Hydrogen at the focus of a hard spheroid

Let r₁ and r₂ be the distances from z = −0.25 and z = 0.25 on the axis. An electron is kept to r₁ + r₂ < 0.75, with ψ = 0 on the boundary and H = −½∇² − 1/r₂, in atomic units. Enclose E, the lowest level with L_z = 2, in the 3D continuum.

Bounds are rounded outwards (lower ones down, upper ones up), as are the least and greatest ratios before they are added. Gaps come from the printed numbers.

Removing the wall gives E ≥ −1/18. The ball of radius 0.125 about the nucleus fits inside, so a local-energy bound in it gives E ≤ 1050. The ball of radius 0.625 contains the cavity, so a local-energy bound in it gives E ≥ 39.89701.

With ξ, η = (r₁ ± r₂)/0.5 and ψ = (x + iy)² f(ξ)g(η), 2r₁r₂(H − ε)ψ/ψ = α(ξ) + β(η), where
  αf = (1 − ξ²)f″ − 6ξf′ − (0.125εξ² + ½ξ)f,
  βg = (η² − 1)g″ + 6ηg′ + (0.125εη² − ½η)g.
For positive f and g that vanish at the wall, min α + min β ≥ 0 proves E ≥ ε, and max α + max β ≤ 0 proves E ≤ ε, since (H − ε)ψ/ψ then has one sign (Barta). Put ξ = 1 + ½t in f and η = 1 − 2t in g, with derivatives in t from now on. When a quotient's numerator and denominator are expanded in t^j(1 − t)^(n − j), it is a weighted mean of the ratios of their coefficients.

At ε = 180:
  αf = −(4t + t²)f″ − (12 + 6t)f′ − (23 + 22.75t + 5.625t²)f, and a finite α needs f″(1) = −(18/5)f′(1),
  f = (1 − t)(18 − 17t + 4t²) = 18 − 35t + 21t² − 4t³,
  α = (6 − 60.5t + 97.5t² + 4.625t³ − 22.5t⁴)/(18 − 17t + 4t²),
  with ratios 6/18 ≈ 0.333, −36.5/55 ≈ −0.664, −48/61 ≈ −0.787, 42.125/29 ≈ 1.453, 25.125/5 ≈ 5.025.
  βg = −(t − t²)g″ − (3 − 6t)g′ + (22 − 89t + 90t²)g,
  g = 1 + 7t + 8t² − 19t³ − 10t⁴ + 10t⁵ + 11t⁶ − 7t⁷,
  β = (1 + 43t + 40t² − 716t³ + 1481t⁴ − 628t⁵ − 381t⁶ − 821t⁷ + 1613t⁸ − 630t⁹)/(1 + 7t + 8t² − 19t³ − 10t⁴ + 10t⁵ + 11t⁶ − 7t⁷),
  with ratios 1/1 ≈ 1.000, 52/16 ≈ 3.250, 420/100 ≈ 4.200, 852/317 ≈ 2.688, 559/562 ≈ 0.995, 573/571 ≈ 1.004, 1489/327 ≈ 4.554, 418/101 ≈ 4.139, 58/16 ≈ 3.625, 2/1 ≈ 2.000.
Since −0.79 + 0.99 > 0, E ≥ 180.

At ε = 210:
  αf = −(4t + t²)f″ − (12 + 6t)f′ − (26.75 + 26.5t + 6.5625t²)f,
  f = (1 − t)(137 − 106t − 13t² + 28t³ − 6t⁴) = 137 − 243t + 93t² + 41t³ − 34t⁴ + 6t⁵,
  α = (−748.75 + 603t − 106.3125t² + 207.125t³ − 196.1875t⁴ − 24.75t⁵ + 39.375t⁶)/(137 − 106t − 13t² + 28t³ − 6t⁴),
  with ratios −748.75/137 ≈ −5.465, −3889.5/716 ≈ −5.432, −8322.5625/1512 ≈ −5.504, −9163.125/1656 ≈ −5.533, −5413.9375/995 ≈ −5.441, −1698.5/312 ≈ −5.444, −226.5/40 ≈ −5.663.
  βg = −(t − t²)g″ − (3 − 6t)g′ + (25.75 − 104t + 105t²)g,
  g = 1 + 8t + 14t² − 21t³ − 47t⁴ + 69t⁵ − 23t⁶,
  β = (1.75 + 38t + 144.5t² − 532.75t³ − 1663.25t⁴ + 9013.75t⁵ − 14221.25t⁶ + 9637t⁷ − 2415t⁸)/(1 + 8t + 14t² − 21t³ − 47t⁴ + 69t⁵ − 23t⁶),
  with ratios 1.75/1 ≈ 1.750, 52/16 ≈ 3.250, 459.5/98 ≈ 4.689, 1230.25/287 ≈ 4.287, −707/408 ≈ −1.733, 1351.25/287 ≈ 4.708, 527.5/98 ≈ 5.383, 66/16 ≈ 4.125, 2.75/1 ≈ 2.750.
Since −5.43 + 5.39 < 0, E ≤ 210.

Polynomials fitted to flatten α and β do better, and are checked exactly. Numerical solutions guide the fits and each ε. The ranges are taken at ε ≈ E, and gaps are relative to the rise 195 above the free level.
degree | range of α | range of β | lower | upper | relative gap | seconds
2 | 30 | 8.3 | 139 | 385 | 1.3 | 0.2
3 | 1.9 | 8.0 | 173 | 285 | 0.57 | 0.2
4 | 0.80 | 1.5 | 189 | 204 | 0.077 | 0.1
6 | 0.0059 | 0.14 | 194.57 | 195.45 | 0.0045 | 0.2
8 | 2.7e-5 | 0.0087 | 194.960 | 195.012 | 2.7e-4 | 0.2
11 | 2.3e-9 | 2.8e-4 | 194.9848 | 194.9865 | 8.7e-6 | 0.2
15 | 3.0e-13 | 1.8e-7 | 194.9856001 | 194.9856012 | 5.6e-9 | 0.2
20 | 3.0e-13 | 1.2e-12 | 194.985600637300 | 194.985600637401 | 5.2e-13 | 0.4
α and β approach the separation constants −2.690 and 2.690 (uncertified).

Scaling the wall and both foci together:
focus's z | lower | upper
0.175 | 400.073083 | 400.073087
0.225 | 241.155481 | 241.155484
0.25 | 194.985599 | 194.985602
0.35 | 98.766078 | 98.766080